Density-matrix bounds for CaBr₂ as Br1–Ca–Br2 bends, (8e, 6o)

The model geometry is linear, with these bond lengths in Å: each Ca–Br 2.60. From there the angle Br1–Ca–Br2 is set to θ = 90°, 105°, 120°, 135°, 150°, 165° and 180°. At each point H is the Coulomb Hamiltonian of 8 electrons in the 6 natural orbitals of a ¹A₁ CASSCF/def2-SVP solution, with 41 inner orbitals (17 a₁, 4 a₂, 6 b₁, 14 b₂) kept full. This finite model is defined by its integrals in double precision, and its lower bounds say nothing about the continuum.

Orbitals at 165° (C2v labels; main atomic weights; outer means beyond the valence shells):
1 (a₂), 2 (b₁): nonbonding π; Br 4p 98%
3 (b₂): nonbonding; Br 4p 94%
4 (a₁): σ(Ca–Br); Br 4p 89%
5 (a₁), 6 (b₁): outer Br d

E(θ) is H's lowest singlet eigenvalue, in millihartree (mEh) from −5821.077 hartree. The correlation energy will mean its depth below the restricted Hartree–Fock solution of H that is reached from Φ, the closed-shell determinant of these orbitals with most weight in that state. How do the lower bounds hold up along this path, and do MP2 or coupled cluster fall below them?

Energy bounds are rounded outwards (lower ones down, upper ones up), and MP2, CCSD and CCSD(T) energies towards E. The bounds' gaps, and the percentages that follow, come from the printed numbers.

⟨H⟩ is linear in the one- and two-electron density matrices (the moments), so its minimum under conditions that every state obeys is a lower bound, here certified in interval arithmetic. The minimizing moments are called the optimum. With annihilators a, occupations n = a†a and their total N, ⟨B†B⟩ ≥ 0 for any linear combination B of monomials aa (D), a†a† (Q) or a†a (G). For aaa (T1) or a†aa (T2), the three-electron terms cancel in ⟨B†B + BB†⟩ ≥ 0. The moments are spin-invariant, and obey the sum rules ⟨X(N − 8)⟩ = ⟨XS_z⟩ = 0 for X = 1 or a†a.

Full CI gives the trial state Ψ (¹A₁), which is numerically exact, so the gaps below are the lower bounds' own slack.
θ | natural occupations | weight of Φ | correlation energy | E ≤
90° | 2.00 2.00 2.00 2.00 0.01 0.01 | 0.99 | 11.6 | 21.548
105° | 2.00 2.00 2.00 2.00 0.01 0.01 | 0.99 | 11.0 | 7.317
120° | 2.00 2.00 2.00 2.00 0.01 0.01 | 0.99 | 10.7 | −0.931
135° | 2.00 2.00 2.00 2.00 0.01 0.01 | 0.99 | 10.6 | −6.157
150° | 2.00 2.00 2.00 2.00 0.01 0.01 | 0.99 | 10.6 | −9.222
165° | 2.00 2.00 2.00 2.00 0.01 0.01 | 0.99 | 10.6 | −10.566
180° | 2.00 2.00 2.00 2.00 0.01 0.01 | 0.99 | 10.6 | −10.859

Lower bounds, with each gap as a share of the correlation energy:
θ | DQ | DQG | DQG+T1 | DQG+T1+T2
90° | 2.12 (167%) | 21.063 (4.2%) | 21.366 (1.6%) | 21.543 (0.043%)
105° | −11.11 (168%) | 6.916 (3.6%) | 7.169 (1.3%) | 7.312 (0.045%)
120° | −18.85 (167%) | −1.243 (2.9%) | −1.014 (0.78%) | −0.935 (0.037%)
135° | −23.88 (167%) | −6.475 (3.0%) | −6.245 (0.83%) | −6.161 (0.038%)
150° | −26.87 (166%) | −9.541 (3.0%) | −9.310 (0.83%) | −9.226 (0.038%)
165° | −28.18 (166%) | −10.886 (3.0%) | −10.655 (0.84%) | −10.571 (0.047%)
180° | −28.46 (166%) | −11.179 (3.0%) | −10.948 (0.84%) | −10.864 (0.047%)
mean seconds | 0.02 | 0.05 | 0.09 | 0.3

Next is the DQG optimum, uncertified. An eigenvalue is the least value of a condition's mean square over B with coefficients of norm 1 (– if above −10⁻⁵).
θ | DQG gap | largest difference from Ψ's occupations | T1 eigenvalue | T2 eigenvalue | gap closed by T1
90° | 0.485 | 0.0006 | −0.00038 | −0.00084 | 62%
105° | 0.401 | 0.0004 | −0.00037 | −0.00080 | 63%
120° | 0.312 | 0.0003 | −0.00022 | −0.00043 | 73%
135° | 0.318 | 0.0003 | −0.00031 | −0.00068 | 72%
150° | 0.319 | 0.0003 | −0.00030 | −0.00067 | 72%
165° | 0.320 | 0.0003 | −0.00030 | −0.00067 | 72%
180° | 0.320 | 0.0003 | −0.00030 | −0.00067 | 72%

At 90°, where the DQG gap is largest in mEh, Ψ has the leading weights |222200⟩ 0.994, |212111⟩ 0.0016, |121211⟩ 0.0014 (digits are occupations of that point's natural orbitals, in order). The DQG optimum violates T2, for example on orbitals 2 [nonbonding π], 4 [nonbonding] and 5, 6 [outer Br d]. Take B₁ = a†₄↓a₆↑a₄↑ and B₂ = a†₂↓a₅↑a₄↑ (braces are anticommutators).
rounded mean of | Ψ | DQG
{B₁†, B₁} = n₄↑(1−n₄↓)n₆↑ + (1−n₄↑)n₄↓(1−n₆↑) = n₄↓ − n₄↑n₄↓ + n₄↑n₆↑ − n₄↓n₆↑ | 0.00047 | 0.00038
{B₂†, B₂} = (1−n₂↓)n₄↑n₅↑ + n₂↓(1−n₄↑)(1−n₅↑) | 0.00060 | 0.00034
{B₁†, B₂} = −[n₄↑ + (1−n₄↑)]a†₂↓a†₆↑a₅↑a₄↓ = −a†₂↓a†₆↑a₅↑a₄↓ | 0.00052 | 0.00073
In the last column the cross term's size exceeds the Cauchy–Schwarz limit √(0.00038×0.00034) = 0.00036. For B = B₁ − B₂, ⟨B†B + BB†⟩ = 0.00038 + 0.00034 − 2×0.00073 = −0.00074, against 0.00003 in Ψ. Alone, this 2×2 block gives E ≥ 21.209, closing 30% of the gap.

That optimum also violates T1, for example on orbitals 4 [nonbonding] and 5, 6 [outer Br d]. Take B₁ = a₆↑a₅↓a₄↑ and B₂ = a₆↓a₅↑a₄↑.
rounded mean of | Ψ | DQG
{B₁†, B₁} = n₄↑n₅↓n₆↑ + (1−n₄↑)(1−n₅↓)(1−n₆↑) = 1 − n₄↑ − n₅↓ − n₆↑ + n₄↑n₅↓ + n₄↑n₆↑ + n₅↓n₆↑ | 0.00072 | 0.00077
{B₂†, B₂} = n₄↑n₅↑n₆↓ + (1−n₄↑)(1−n₅↑)(1−n₆↓) | 0.00036 | 0.00023
{B₁†, B₂} = [n₄↑ + (1−n₄↑)]a†₅↓a†₆↑a₆↓a₅↑ = a†₅↓a†₆↑a₆↓a₅↑ | 0.00043 | 0.00054
In the last column the cross term's size exceeds the Cauchy–Schwarz limit √(0.00077×0.00023) = 0.00042. For B = B₁ − 2B₂, ⟨B†B + BB†⟩ = 0.00077 + 4×0.00023 − 4×0.00054 = −0.00047, against 0.00044 in Ψ. Alone, this 2×2 block gains next to nothing.

At 165°, Ψ has the leading weights |222200⟩ 0.995, |212111⟩ 0.0013, |121211⟩ 0.0012. The DQG optimum violates T2, for example on orbitals 2 [nonbonding π], 4 [σ(Ca–Br)] and 5, 6 [outer Br d]. Take B₁ = a†₂↓a₅↑a₄↑ and B₂ = a†₄↓a₆↑a₄↑.
rounded mean of | Ψ | DQG
{B₁†, B₁} = (1−n₂↓)n₄↑n₅↑ + n₂↓(1−n₄↑)(1−n₅↑) = n₂↓ − n₂↓n₄↑ − n₂↓n₅↑ + n₄↑n₅↑ | 0.00061 | 0.00040
{B₂†, B₂} = n₄↑(1−n₄↓)n₆↑ + (1−n₄↑)n₄↓(1−n₆↑) | 0.00029 | 0.00021
{B₁†, B₂} = −[n₄↑ + (1−n₄↑)]a†₄↓a†₅↑a₆↑a₂↓ = −a†₄↓a†₅↑a₆↑a₂↓ | −0.00042 | −0.00051
In the last column the cross term's size exceeds the Cauchy–Schwarz limit √(0.00040×0.00021) = 0.00029. For B = B₁ + B₂, ⟨B†B + BB†⟩ = 0.00040 + 0.00021 − 2×0.00051 = −0.00041, against 0.00006 in Ψ. Alone, this 2×2 block gives E ≥ −10.843, closing 13% of the gap.

That optimum also violates T1, for example on orbitals 4 [σ(Ca–Br)] and 5, 6 [outer Br d]. Take B₁ = a₆↓a₆↑a₄↑ and B₂ = a₅↓a₅↑a₄↑.
rounded mean of | Ψ | DQG
{B₁†, B₁} = n₄↑n₆↑n₆↓ + (1−n₄↑)(1−n₆↑)(1−n₆↓) = 1 − n₄↑ − n₆↑ − n₆↓ + n₄↑n₆↑ + n₄↑n₆↓ + n₆↑n₆↓ | 0.00152 | 0.00144
{B₂†, B₂} = n₄↑n₅↑n₅↓ + (1−n₄↑)(1−n₅↑)(1−n₅↓) | 0.00130 | 0.00091
{B₁†, B₂} = [n₄↑ + (1−n₄↑)]a†₆↑a†₆↓a₅↓a₅↑ = a†₆↑a†₆↓a₅↓a₅↑ | 0.00139 | 0.00139
In the last column the cross term's size exceeds the Cauchy–Schwarz limit √(0.00144×0.00091) = 0.00114. For B = B₁ − B₂, ⟨B†B + BB†⟩ = 0.00144 + 0.00091 − 2×0.00139 = −0.00043, against 0.00004 in Ψ. Alone, this 2×2 block gains next to nothing.

MP2, CCSD (iterated from the CISD amplitudes) and CCSD(T) are floating-point values for the same H, on the restricted Hartree–Fock solution that Φ relaxes to.
θ | HOMO–LUMO gap (hartree) | MP2 | CCSD | CCSD(T)
90° | 0.97 | 22.75 | 21.591 | 21.553
105° | 1.00 | 8.33 | 7.341 | 7.319
120° | 1.02 | −0.05 | −0.917 | −0.929
135° | 1.03 | −5.35 | −6.145 | −6.156
150° | 1.03 | −8.44 | −9.210 | −9.221
165° | 1.03 | −9.81 | −10.554 | −10.565
180° | 1.03 | −10.11 | −10.847 | −10.858
All the values shown lie above the upper bounds, and so above E.

One point's lower bound and another's upper bound enclose E(90°) − E(180°), which the trial energies put at 32.407.
conditions | at least | at most | width over that
DQG | 21.063 − (−10.859) = 31.922 | 21.548 − (−11.179) = 32.727 | 2.5%
DQG+T1 | 21.366 − (−10.859) = 32.225 | 21.548 − (−10.948) = 32.496 | 0.84%
DQG+T1+T2 | 21.543 − (−10.859) = 32.402 | 21.548 − (−10.864) = 32.412 | 0.031%
DQG+T1 proves that 180° is the lowest of these points in this orbital space, whereas DQG cannot rule out 165°.